The saturation field of the ionic Hubbard model on a two-dimensional net with triangles, hexagons and three sites per cell

Spin-½ electrons move on an infinite two-dimensional lattice with sites A, B and C in each cell. Each cell's bonds, with the far end's cell offset in brackets, are of three types:
  α: A–B
  β: A–C, B–C, A–C(0,1), B–C(0,1)
  γ: A–B(1,0)
Each site has four bonds.

  H = −Σ_bonds t T_ij + Σ_sites [U d_i + ε n_i],

with T_ij = Σ_σ (c†_iσ c_jσ + h.c.), n_i = n_i↑ + n_i↓ and d_i = n_i↑ n_i↓. Here t = 1 and U = 6; ε = 1 on A and B; ε = −1 on C. There is n = 1 electron per site. A field adds −ω times the total Sᶻ. What is the least ω = ω_c at which the state with all spins up is a ground state?

Bounds are rounded outwards (lower ones down, upper ones up), and Lanczos's values of Δ up. Percentages come from the printed bounds.

A lower bound on ω_c. The polarized state cannot hop, and is an eigenstate of H with energy 1/3 per site. If one flipped spin changes H by Δ, a dilute gas of them wins for ω < −Δ. Apply −2 S⁻_A − 2 S⁻_B + 3 S⁻_C, summed over the cells R with phase exp(ik·R) at k = (π, 0). Lanczos's recursion from this state has the diagonal elements 0, 6, 21114/3521, ≈6.0079, ≈5.9523 and squared couplings 232/17, 7042/493, ≈11.716, ≈12.168. Numbers marked ≈ are rounded from exact fractions, which the later steps use. Two vectors give Δ = 3 − √(9 + 232/17) ≤ −1.7588, and further ones −2.1382, −2.2273 and −2.2517.
A larger basis has every configuration, up to translation, that H reaches in a few steps from a flip within one site. With 121 of them, the lowest Δ is about −2.107 at k = (0, 0), −2.098 at (0, π/2), −2.089 at (0, π), −1.891 at (2π/3, 2π/3), −2.256 at (π, 0), −1.995 at (π, π/2) and −1.546 at (π, π). At k = (π, 0) the proved bounds are:
steps | configurations | ω_c is at least
1 | 15 | 1.8666
2 | 37 | 2.1640
3 | 75 | 2.2406
4 | 121 | 2.2557
6 | 253 | 2.2603
9 | 543 | 2.2606
Going on to 795 configurations adds nothing at this precision.
The flip can also fall apart. A hole at k = (0, 0) changes H by at most −3.0000, and a distant down electron at k = (0, 0) by at most 2.1716, so ω_c ≥ 0.8284, which is no better.

An upper bound. Spread the terms of one cell of H − ωSᶻ − μ Σ n_i over equivalent places in a cluster operator h, or in several (I, II, …). The whole is then a positive sum of symmetric copies of these, so if all spins up is lowest in each, it is an exact ground state. The table has the least ω for which this was proved, with each type of term's total shared equally and with the shares optimized. In equal sharing, each of several clusters counts once for every symmetric copy that it has per cell. The equivalent sites are A ~ B. Sites are named by position, so B10 is site B of cell (1,0).
row | sites | bonds | equal weights | optimized | excess over 2.2606 | seconds
(a) | A00 B00; A00 C00; A00 B10 | 1α; 1β; 1γ | 5.657 | 5.546 | 145% | 0.1
(b) | A00 B00 C00; A00 B00 B10 | 1α 2β; 1α 1γ | 5.617 | 3.902 | 73% | 0.2
(c) | A00 B00 C00 B10 | 1α 2β 1γ | 4.194 | 3.448 | 53% | 0.2
(d) | A00 B00 C00 C01 B10 | 1α 4β 1γ | 3.797 | 3.050 | 35% | 0.3
(e) | A00 B00 A01 B01 C01 B10 | 2α 4β 1γ | 3.924 | 3.033 | 34% | 1
(f) | A00 A10 B10 C10 C11 B20 | 1α 4β 2γ | 4.678 | 2.941 | 30% | 0.7
(g) | A00 B00 C00 A01 B01 C01 B10 | 2α 6β 1γ | 4.375 | 2.812 | 24% | 3

Row (a), with sites numbered from 1 as listed, has bonds α 12 in I, β 12 in II and γ 12 in III. At ω = 5.55 and μ = 3.907, take
  h on I = −T_12 + 3.035(d_1 + d_2)/2 − 0.619(n_1 + n_2)/2 − 2.763(Sᶻ_1 + Sᶻ_2)/2.
  h on II = −4 T_12 + 5.93 d_1 + 6 d_2 − 4.575 n_1 − 4.907 n_2 − 5.574 Sᶻ_1 − 5.55 Sᶻ_2.
  h on III = −T_12 + 3.035(d_1 + d_2)/2 − 0.62(n_1 + n_2)/2 − 2.763(Sᶻ_1 + Sᶻ_2)/2.
All spins up has −2.0005, −15.044 and −2.0015. With Sᶻ lower by ½, 1, 3/2, … the lowest levels exceed that by about 0.0003, 0.001, 1.38, 2.76 on I; 0.003, 0.004, 5.57, 11.12 on II; 0.0008, 0.001, 1.38, 2.76 on III. So ω_c ≤ 5.55. The table's 5.546 has a separate certificate, not shown, with less rounded coefficients.

Row (b) has bonds α 12, β 13 23 in I and α 12, γ 13 in II. At ω = 3.91 and μ = 2.024, take
  h on I = −T_12 − 4(T_13 + T_23)/2 + 8.967(d_1 + d_2)/2 + 6 d_3 − 1.428(n_1 + n_2)/2 − 3.024 n_3 − 5.048(Sᶻ_1 + Sᶻ_2)/2 − 3.91 Sᶻ_3.
  h on II = −T_13 + 1.517 d_1 + 1.516 d_3 − 0.31 n_1 − 0.31 n_3 − 1.384 Sᶻ_1 − 0.004 Sᶻ_2 − 1.384 Sᶻ_3.
All spins up has −8.931 and −2.006. The levels exceed that by about 0.98, 0.006, 0.06, 2.29, 6.87, 8.96 on I; 0.002, 0.003, 0.005, 0.007, 1.39, 2.77 on II. So ω_c ≤ 3.91. The table's 3.902 has a separate certificate.

Row (d) has bonds α 12, β 13 14 23 24, γ 15. At ω = 3.05 and μ = 3.313, take
  h = −T_12 − 2.797(T_13 + T_14)/2 − 1.203(T_23 + T_24)/2 − T_15 + 9.602 d_1 + 1.954 d_2 + 0.444 d_5 + 6(d_3 + d_4)/2 − 3.799 n_1 − 0.242 n_2 − 0.585 n_5 − 4.313(n_3 + n_4)/2 − 3.831 Sᶻ_1 − 1.344 Sᶻ_2 − 0.925 Sᶻ_5 − 3.05(Sᶻ_3 + Sᶻ_4)/2.
All spins up has −13.514. The levels exceed that by about 0.0003, 0.0005, 0.23, 0.29, 1.14, 1.66, 2.61, 3.50, 7.61, 9.15. So ω_c ≤ 3.05.

Row (f) has bonds α 23, β 24 25 34 35, γ 13 26. At ω = 2.95 and μ = 2.883, take
  h = −T_23 − 4(T_24 + T_25 + T_34 + T_35)/4 − (T_13 + T_26)/2 + 0.024(d_1 + d_6)/2 + 11.976(d_2 + d_3)/2 + 6(d_4 + d_5)/2 − 0.194(n_1 + n_6)/2 − 3.572(n_2 + n_3)/2 − 3.883(n_4 + n_5)/2 − 0.851(Sᶻ_1 + Sᶻ_6)/2 − 5.049(Sᶻ_2 + Sᶻ_3)/2 − 2.95(Sᶻ_4 + Sᶻ_5)/2.
All spins up has −12.074. The levels exceed that by about 0.01, 0.005, 0.07, 0.13, 0.31, 0.67, 1.56, 1.85, 3.19, 4.69, 7.72, 8.85. So ω_c ≤ 2.95. The table's 2.941 has a separate certificate.

Row (g) is best, and equal weights reach only 3.797. Result: 2.2606 ≤ ω_c ≤ 2.812. So no larger complex can lie more than 0.5514 per flip below the best of the trial states. The upper bound comes from row (g), by a separate certificate that is not shown.